Temple and Schur bounds for Cu₄ as a butterfly

All 4 sites are Cu²⁺ (s = 1/2). H = Σ J Sᵢ·Sⱼ over 5 bonds (model values, cm⁻¹):
J = 110 on 1–4
J = 100 on 1–3, 2–3, 2–4
J = 35 on 1–2
Bound E(S), the lowest energy of total spin S, and find the ground state's spin.

Bounds are rounded outwards (lower ones down, upper ones up), and the terms of Schur's sum are rounded up. Errors and differences come from the printed numbers.

With S(…) summing spins, H is H₀ = 35 S₁·S₂ + 100 S(1,2)·S(3,4) plus V = 10 S₁·S₄. If S(1,2) and S(3,4) have spins a and b, H₀ has Kambe's levels ε = −32.5 a(a+1) − 50 b(b+1) + 50 S(S+1) − 26.25. Also 10 S₁·S₄ ≥ −10×(1/2)×(1/2 + 1) = −7.5.

By Weyl, a sector's nth level is at least its nth ε − 7.5; ρ is this bound for n = 2. Its first Kambe state has ⟨H⟩ = η ≥ E, where each bond of V adds J × projection factors × the dot product of the groups it joins. V's squared elements w to other states follow from 6j symbols, and only nonzero ones are listed. Temple gives E ≥ η − Σw/(ρ − η) if η < ρ. The Schur complement gives E ≥ L if L < ρ and Σ w/(ε − 7.5 − L) ≤ η − L.

S = 1, 3 multiplets: (a, b) = (1, 1) at ε = −91.25, (0, 1) at −26.25, (1, 0) at 8.75.
  η = −91.25 + 10×(1/2)×(1/2)×(−1) = −93.75, and ρ = −33.75.
  To (0, 1) at −26.25: w = 10²×1/8 = 12.5
  To (1, 0) at 8.75: w = 10²×1/8 = 12.5
  Temple: E ≥ −93.75 − 25/60 ≥ −94.167.
  Schur: L = −94.089 works, as 12.5/60.339 + 12.5/95.339 ≤ 0.2072 + 0.1312 = 0.3384 ≤ 0.339.

S = 0, 2 multiplets: (a, b) = (1, 1) at ε = −191.25, (0, 0) at −26.25.
  η = −191.25 + 10×(1/2)×(1/2)×(−2) = −196.25, and ρ = −33.75.
  To (0, 0) at −26.25: w = 10²×3/16 = 18.75
  Temple: E ≥ −196.25 − 18.75/162.5 ≥ −196.366.
  Schur: L = −196.366 works, as 18.75/162.616 ≤ 0.1154 ≤ 0.116.

Diagonalization certifies −94.0652 ≤ E(1) ≤ −94.0651. Errors from that upper end, relative to η − E ≈ −93.75 + 94.0651 = 0.3151, with Schur and Ritz keeping the lowest Kambe states exactly:
  Weyl: ≥ −98.75 (1487%)
  Temple: ≥ −94.167 (32%)
  1 state: ≥ −94.089 (7.6%), ≤ −93.75 (100%)
  2 states: ≥ −94.076 (3.5%), ≤ −93.934 (42%)
With the true second level, about −26.22, in place of ρ, Temple's formula would give −93.75 − 25/67.53 ≈ −94.120, an error of 17%.

For other spins Weyl gives E(2) ≥ 101.25 from (1, 1). So S = 0 is lowest, by between −94.0652 + 196.25 = 102.1848 and −94.0651 + 196.366 = 102.3009 cm⁻¹.